An exciton in a dielectric quantum well

Both carriers lie in the midplane of a slab of width L = 1, with 7/3 times its surroundings' permittivity, so v = 1/r + 2Σ 0.4ⁿ/√(r² + n²) over n ≥ 1. In excitonic units the relative motion in the continuum plane has H = −½∇² + V, with V = −v. Enclose E, the third level with angular momentum m = 1.

Bounds are rounded outwards (lower ones down, upper ones up), and coefficients so as to lower each tangent and raise the parabola. Gaps and percentages come from the printed numbers.

On radial functions, with measure r dr, H = −½(d²/dr² + (1/r)d/dr) + 0.5/r² + V. Near 0, v ≈ 1/r + 1.022, and far out v ≈ (7/3)/r − (70/27)/r³. Since V ≥ −(7/3)/r, the Coulomb level with two nodes, n = 7/2, gives E ≥ −(7/3)²/(2·3.5²) = −2/9. V is convex in 1/r, so it lies above its tangent at r = 5.8, −0.018 − 2.168/r. Hence E ≥ −0.018 − 2.168²/(2·3.5²) ≥ −0.2099. V is concave in r², so it lies below the parabola −0.2172 + 0.0002814r² that touches at r = 16. Its frequency is ω = √0.0005628, so E ≤ −0.2172 + 6ω ≤ −0.0748.

Some values, each from the unrounded v:
r | r·v | V | tangent | parabola
0.3 | 1.30 | −4.32 | −7.24 | −0.217
0.9 | 1.72 | −1.91 | −2.43 | −0.217
2 | 2.05 | −1.02 | −1.10 | −0.216
5 | 2.25 | −0.451 | −0.452 | −0.210
7 | 2.29 | −0.327 | −0.328 | −0.203
9 | 2.30 | −0.256 | −0.259 | −0.194
10 | 2.31 | −0.231 | −0.235 | −0.189
20 | 2.33 | −0.116 | −0.126 | −0.105
50 | 2.33 | −0.0466 | −0.0614 | 0.486

Temple's E ≥ ⟨H⟩ − variance/(ρ − ⟨H⟩) needs a floor ρ under all but three levels of m = 1. The tangent at r = 9, with n = 9/2, gives −0.0059 − 2.253²/(2·4.5²) ≥ −0.1313. That is used as ρ.

Lehmann's and Ritz's bounds from r (1 + (α − 2/3)r)exp(−αr), with a geometric sequence of α chosen afresh in each row. The moments (uncertified) are Ritz's, and the variance is that of the mixture with the highest Temple bound. Gaps are relative to the binding at the best upper bound.
functions | first α | ratio | ⟨r⟩ | ⟨v⟩ | variance | lower | upper | gap/binding | seconds, given the α
3 | 0.46 | 1.3 | 9.40 | 0.332 | 1.7e-5 | −0.18175 | −0.18139 | 0.0020 | 0.02
4 | 0.5 | 1.3 | 9.46 | 0.332 | 1.8e-5 | −0.18171 | −0.18137 | 0.0019 | 0.02
5 | 0.5 | 1.3 | 9.42 | 0.334 | 1.1e-5 | −0.18160 | −0.18138 | 0.0012 | 0.02
7 | 0.4 | 1.3 | 9.35 | 0.335 | 4.2e-7 | −0.1814245 | −0.1814167 | 4.3e-5 | 0.03
10 | 0.4 | 1.2 | 9.35 | 0.335 | 8.9e-9 | −0.18141788 | −0.18141769 | 1.0e-6 | 0.04

So −0.18141788 ≤ E ≤ −0.18141769. Half of the variance comes from r < 1.1 with three functions, and from r < 1.8 with 10. Relative to the binding energy, the earlier lower bounds fall short of the best upper one by 22% (Coulomb) and 16% (tangent).

Some low levels:
m, level | tangent | parabola | lower | upper
0, 1 | −3.001 | −1.301 | −2.92517 | −2.92516
1, 1 | −0.797 | −0.531 | −0.73879 | −0.73878
0, 2 | −0.797 | −0.275 | −0.66268 | −0.66267
2, 1 | −0.3756 | −0.275 | −0.36113 | −0.36112
1, 2 | −0.3756 | −0.1636 | −0.32603 | −0.32602
0, 3 | −0.3756 | −0.1069 | −0.30019 | −0.30018
So 2p lies at least 0.0761 below 2s, with which 1/r makes it degenerate. The first two s levels' upper bounds give binding energies in the ratio 4.4, against 9 for 1/r.